A donor with 37 nuclei, in a field

An electron spin 1/2 has H = 400 Sᶻ + Σ A S·I (model values, MHz) with 1 × ³¹P (I = 1/2, A = 50), 6 × ²⁹Si (I = 1/2, A = 10), 6 × ²⁹Si (I = 1/2, A = 5) and 24 × ²⁹Si (I = 1/2, A = 3). Bound the lowest energy E at M = Sᶻ + Σ Iᶻ = −8, 0 and 6.

Bounds are rounded outwards (lower ones down, upper ones up), and the pieces' minima and the coefficients in Hψ/ψ are rounded down. Gains and percentages come from the printed bounds.

A star of bonds has no sign problem, so by Perron–Frobenius each group's total spin K is maximal in the lowest state, K = (1/2, 3, 3, 12). Give each a piece A S·K + βSᶻ − μm, with m = Sᶻ + Kᶻ. These sum to H − μM if Σβ = 400 + 3μ, and then E ≥ μM + the sum of their minima. Their lower Breit–Rabi levels are −A/4 − μm − ½√(A²(K+½)² + 2Aβm + β²), or AK/2 ± β/2 − μm in the stretched states m = ±(K+½). With μ = 0, β = (233, 89, 45, 33) gives E ≥ −131.653 − 60.801 − 30.645 − 35.291 = −258.39 at every M.

Barta's bound is E ≥ min Hψ/ψ for any ψ > 0, with the off-diagonal elements made negative. View a group as 2K qubits with n up, and take ψ = Π zⁿ. To the diagonal energy, flip-flops add −Σ|A|z(2K − n)/2 with the electron up, and −Σ|A|n/(2z) with it down.

M = −8. The basis state Sᶻ = −1/2, Kᶻ = (1/2, 3, 1, −12) gives E ≤ −(400 + 50×1/2 + 10×3 + 5×1 − 3×12)/2 = −212. With μ = −2.4 the minima are:
  A = 50, β = 181, at m = 0: −12.5 − ½√(50² + 181²) ≥ −106.390
  A = 10, β = 64, at m = 5/2: −2.5 + 6 − ½√(35² + 3200 + 64²) ≥ −42.655
  A = 5, β = 60, at m = 1/2: −1.25 + 1.2 − ½√(17.5² + 300 + 60²) ≥ −32.478
  A = 3, β = 87.8, at m = −23/2: −0.75 − 27.6 − ½√(37.5² − 6058.2 + 87.8²) ≥ −55.995
So E ≥ −106.390 − 42.655 − 32.478 − 55.995 + 19.2 = −218.318. With z = (5.5, 5.5, 4.3, 0.94), Hψ/ψ is at least:
  electron up, Σn = 10: −253.84 + 162.5n₁ + 32.5n₂ + 13.25n₃ + 2.91n₄, least at (0, 0, 0, 10): −224.74
  electron down, Σn = 11: −147 − 29.546n₁ − 5.91n₂ − 3.082n₃ − 3.096n₄, least at (1, 6, 0, 4): −224.39
So E ≥ −224.74 by Barta. Diagonalizing 183 states certifies [−214.1946, −214.1945], with ⟨Kᶻ⟩ ≈ (0.49, 2.98, 0.97, −11.94).

M = 0. The basis state Sᶻ = −1/2, Kᶻ = (1/2, 3, 3, −6) gives E ≤ −(400 + 50×1/2 + 10×3 + 5×3 − 3×6)/2 = −226. With μ = −1.7 the minima are:
  A = 50, β = 174, at m = 0: −12.5 − ½√(50² + 174²) ≥ −103.021
  A = 10, β = 60, at m = 5/2: −2.5 + 4.25 − ½√(35² + 3000 + 60²) ≥ −42.480
  A = 5, β = 30, at m = 5/2: −1.25 + 4.25 − ½√(17.5² + 750 + 30²) ≥ −19.115
  A = 3, β = 130.9, at m = −13/2: −0.75 − 11.05 − ½√(37.5² − 5105.1 + 130.9²) ≥ −69.757
So E ≥ −103.021 − 42.480 − 19.115 − 69.757 = −234.373. With z = (5.25, 5.25, 5.25, 5.25), Hψ/ψ is at least:
  electron up, Σn = 18: −409.5 + 156.25n₁ + 31.25n₂ + 15.625n₃ + 9.375n₄, least at (0, 0, 0, 18): −240.75
  electron down, Σn = 19: −147 − 29.762n₁ − 5.953n₂ − 2.977n₃ − 1.786n₄, least at (1, 6, 6, 6): −241.058
So E ≥ −241.058 by Barta. Diagonalizing 196 states certifies [−228.6345, −228.6344], with ⟨Kᶻ⟩ ≈ (0.49, 2.97, 2.90, −5.87).

M = 6. The basis state Sᶻ = −1/2, Kᶻ = (1/2, 3, 3, 0) gives E ≤ −(400 + 50×1/2 + 10×3 + 5×3)/2 = −235. With μ = −1.44 the minima are:
  A = 50, β = 175, at m = 0: −12.5 − ½√(50² + 175²) ≥ −103.502
  A = 10, β = 61, at m = 5/2: −2.5 + 3.6 − ½√(35² + 3050 + 61²) ≥ −43.611
  A = 5, β = 31, at m = 5/2: −1.25 + 3.6 − ½√(17.5² + 775 + 31²) ≥ −20.246
  A = 3, β = 128.68, at m = 1/2: −0.75 + 0.72 − ½√(37.5² + 386.04 + 128.68²) ≥ −67.763
So E ≥ −103.502 − 43.611 − 20.246 − 67.763 − 8.64 = −243.762. With z = (5.8, 5.8, 7.4, 13), Hψ/ψ is at least:
  electron up, Σn = 24: −751 + 170n₁ + 34n₂ + 21n₃ + 21n₄, least at (0, 0, 6, 18): −247
  electron down, Σn = 25: −147 − 29.311n₁ − 5.863n₂ − 2.838n₃ − 1.616n₄, least at (1, 6, 6, 12): −247.909
So E ≥ −247.909 by Barta. Diagonalizing 195 states certifies [−237.7540, −237.7539], with ⟨Kᶻ⟩ ≈ (0.49, 2.97, 2.91, 0.12).

Each bound's distance from the upper end of E's enclosure, relative to that end's gain below the basis state. The last two bounds optimize a log ψ that is quadratic in the n's:
M | gain | pieces | Barta | quadratic, lower | quadratic, upper
−8 | 2.1945 | 188% | 481% | −214.68 (22%) | −214.1880 (0.30%)
0 | 2.6344 | 218% | 472% | −229.64 (38%) | −228.6281 (0.24%)
6 | 2.7539 | 218% | 369% | −238.71 (35%) | −237.7490 (0.18%)